The best shape of cluster for the Hubbard model on a two-dimensional net with four-rings, hexagons and five sites per cell at n = 1

Spin-½ electrons move on an infinite two-dimensional lattice with sites A, B, C, D and E in each cell. Each cell's bonds, with the far end's cell offset in brackets, are of three types:
  α: A–C, A–E, C–A(1,0), E–A(1,0)
  β: B–D, D–B(1,0)
  γ: D–E, C–B(0,1)
Coordination numbers are 4 for A, and 3 for B, C, D and E.

  H = −Σ_bonds t T_ij + Σ_sites (U/2) q_i²,

with T_ij = Σ_σ (c†_iσ c_jσ + h.c.) and q_i = n_i − 1. Here t = 1 and U = 2. There is n = 1 electron per site, and e is the ground-state energy per site.

Which of these clusters of seven sites gives the highest lower bound on e? Sites are named by position, so B10 is site B of cell (1,0).
  (a) A00 C00 A01 B01 D01 E01 A10
  (b) C01 D01 E01 C10 A11 B11 E11
  (c) A01 B01 D01 E01 C10 A11 B11
  (d) A00 B00 D00 E00 A10 B10 E10
  (e) C00 D00 E00 A10 B10 C10 E10
  (f) A00 C00 E00 D01 A10 C10 B11
  (g) A00 C00 B01 D01 A10 C10 B11
  (h) A00 C00 D00 E00 A10 B10 E10
  (i) C00 D00 E00 A10 B10 D10 E10

Bounds are rounded outwards (lower ones down, upper ones up). Gaps come from the printed numbers.

Averaging a ground state over the lattice's symmetries keeps its energy and gives equivalent terms equal means. The equivalent sites are B ~ D and C ~ E. So if a cluster operator h has the same total coefficient, for each type of term, as one cell of H, then 5e = ⟨h⟩, which is at least the lowest level λ of h over all sectors of particle number and Sᶻ. Particle–hole symmetry makes a chemical potential unnecessary. A cluster's means refer to the lowest state of h, or to a mixture if there are several. A cell has four α bonds, two β bonds and two γ bonds, so with the sites numbered as listed, equal weights are:
cluster | bonds | shape | weight of a bond (α, β, γ) | of a site (A, B, C)
(a) | α 12 27 36, β 45, γ 24 56 | tree | 4/3, 2, 1 | 1/3, 1, 1
(b) | α 15 35 57, β 26, γ 23 46 | tree | 4/3, 2, 1 | 1, 1, 1/2
(c) | α 14 46, β 23 37, γ 34 57 | tree | 2, 1, 1 | 1/2, 2/3, 1
(d) | α 14 45 57, β 23 36, γ 34 | tree | 4/3, 1, 2 | 1/2, 2/3, 1
(e) | α 14 34 46 47, β 25, γ 23 | tree | 1, 2, 2 | 1, 1, 1/2
(f) | α 12 13 25 35 56, β 47, γ 67 | 4-ring, three dangling sites | 4/5, 2, 2 | 1/2, 1, 2/3
(g) | α 12 25 56, β 34 47, γ 23 67 | 6-ring, one dangling site | 4/3, 1, 1 | 1/2, 2/3, 1
(h) | α 12 14 25 45 57, β 36, γ 34 | 4-ring, three dangling sites | 4/5, 2, 2 | 1/2, 1, 2/3
(i) | α 14 34 47, β 25 56, γ 23 67 | 6-ring, one dangling site | 4/3, 1, 1 | 1, 2/3, 2/3

Upper bounds come from trial states. Uncorrelated sites, filled at random so as to minimize just the on-site terms, have energy 0. A Hartree–Fock state in a doubled cell (local spins up to 0.18, hardly any net spin) gives e ≤ −1.0485. Separate strips holding 7/8 of the bonds, in matrix-product states of bond dimension 50, give e ≤ −0.9488. A gap is the distance from a lower bound to −1.0485, relative to the energy 1.0485 gained over the uncorrelated sites.

N lists the particle numbers in one optimal mixture, with uncertified probabilities.
cluster | equal weights | optimized weights | gap | N | seconds
(a) | −1.7622 | −1.6197 | 54% | 5 (0.008), 6 (0.055), 7 (0.874), 8 (0.055), 9 (0.008) | 1
(b) | −1.5943 | −1.5579 | 49% | 6 (0.005), 7 (0.990), 8 (0.005) | 1
(c) | −1.6564 | −1.4499 | 38% | 6 (0.146), 7 (0.707), 8 (0.145), others (0.002) | 2
(d) | −1.5838 | −1.4334 | 37% | 5 (0.016), 6 (0.046), 7 (0.876), 8 (0.046), 9 (0.016) | 1
(e) | −1.5378 | −1.4744 | 41% | 5 (0.01), 6 (0.03), 7 (0.92), 8 (0.03), 9 (0.01) | 1
(f) | −1.5480 | −1.5146 | 44% | 7 | 0.8
(g) | −1.5604 | −1.4766 | 41% | 6 (0.023), 7 (0.953), 8 (0.024) | 1
(h) | −1.5527 | −1.4345 | 37% | 6 (0.11), 7 (0.77), 8 (0.12) | 1
(i) | −1.5380 | −1.5169 | 45% | 6 (0.106), 7 (0.787), 8 (0.107) | 0.7

Cluster (d) is best after optimization, while with equal weights (e) is best. More bonds do not settle it: (f) has 7, against 6 in (d). Reweighting helps (c) most, by 0.2065.

The weights of (a) round to
  h = −4(T_12 + T_27)/2 − 2 T_45 − 1.45 T_24 − 0.55 T_56 + (q_1² + q_7²)/2 + 1.11 q_4² + 0.89 q_5² + 2.01 q_2² − 0.01 q_6².
With 0, 1, 2, … electrons the lowest levels are about 5.00, 0.27, −3.61, −5.93, −7.84, −8.098, −8.099, −8.099, −8.099, −8.098, −7.84, −5.93, −3.61, 0.27, 5.00. The proved minimum gives e ≥ −8.0986/5 ≥ −1.6198. A separate certificate, not shown, has less rounded coefficients, and its own minimum over all particle numbers gives −1.6197.

The weights of (h) round to
  h = −0.66 T_12 − 1.22 T_14 − 0.71 T_25 − 1.31 T_45 − 0.1 T_57 − 2 T_36 − 2 T_34 + 0.4 q_1² + 0.6 q_5² + 1.77 q_3² + 0.23 q_6² − 0.15 q_2² + 2.18 q_4² − 0.03 q_7².
The levels are about 5.00, 0.19, −3.61, −5.31, −6.85, −7.125, −7.175, −7.172, −7.175, −7.125, −6.85, −5.31, −3.61, 0.19, 5.00. The proved minimum gives e ≥ −7.1749/5 ≥ −1.4350. A separate certificate with less rounded coefficients gives −1.4345.

For (d), h is the sum over rows of the coefficient times the average of the operators.
operators | equal share | mean at equal shares (uncertified) | optimized coefficient, rounded
T_ij on α bonds, total −4:
  T_14 | 1/3 | 1.44 | −1.85
  T_45 | 1/3 | 0.73 | −2
  T_57 | 1/3 | 1.78 | −0.15
q_i² on A, total 1:
  q_1² | 1/2 | 0.37 | 0.41
  q_5² | 1/2 | 0.40 | 0.59
q_i² on B and D, total 2:
  q_2², q_6² | 2/3 | 0.24 | 0
  q_3² | 1/3 | 0.44 | 2
q_i² on C and E, total 2:
  q_4² | 1/2 | 0.43 | 2.12
  q_7² | 1/2 | 0.36 | −0.12
The terms that leave no choice add −2(T_23 + T_36)/2 − 2 T_34.
The levels are about 5.00, −0.16, −4.23, −5.78, −6.89, −7.165, −7.167, −7.167, −7.167, −7.165, −6.89, −5.78, −4.23, −0.16, 5.00. The proved minimum gives e ≥ −7.1668/5 ≥ −1.4334. Equal weights let ⟨T_57⟩ exceed ⟨T_45⟩ by 1.05, and the optimum brings both to about 1.25.

The gap 0.3849 of (d) splits among the terms of H by the difference of their uncertified means:
term | coefficient per site | mean in the bound | in the best trial state | part of the gap
T_ij on α bonds | −0.8 | 1.252 | 0.822 | 0.344
T_ij on β bonds | −0.4 | 1.230 | 0.964 | 0.106
T_ij on γ bonds | −0.4 | 0.829 | 1.139 | −0.124
q_i² on A | 0.2 | 0.391 | 0.436 | 0.009
q_i² on B and D | 0.4 | 0.374 | 0.469 | 0.038
q_i² on C and E | 0.4 | 0.410 | 0.439 | 0.012

Two shapes can share H, each adding its own λ. Pairing (d) with (h) gives −1.3153, with (e) −1.3314, with (f) −1.3418, with (b) −1.4057 and with (i) −1.4057, and pairing it with (a), (c) or (g) gains nothing at this precision.

Result: −1.3153 ≤ e ≤ −1.0485, a gap of 25%. The lower bound comes from pairing (d) with (h), by a separate certificate that is not shown.

With U tripled, the optimized bounds become (a) −1.0227, (b) −0.9710, (c) −0.8694, (d) −0.8328, (e) −0.9205, (f) −0.9426, (g) −0.8797, (h) −0.8820 and (i) −0.9089, so the lead is unchanged.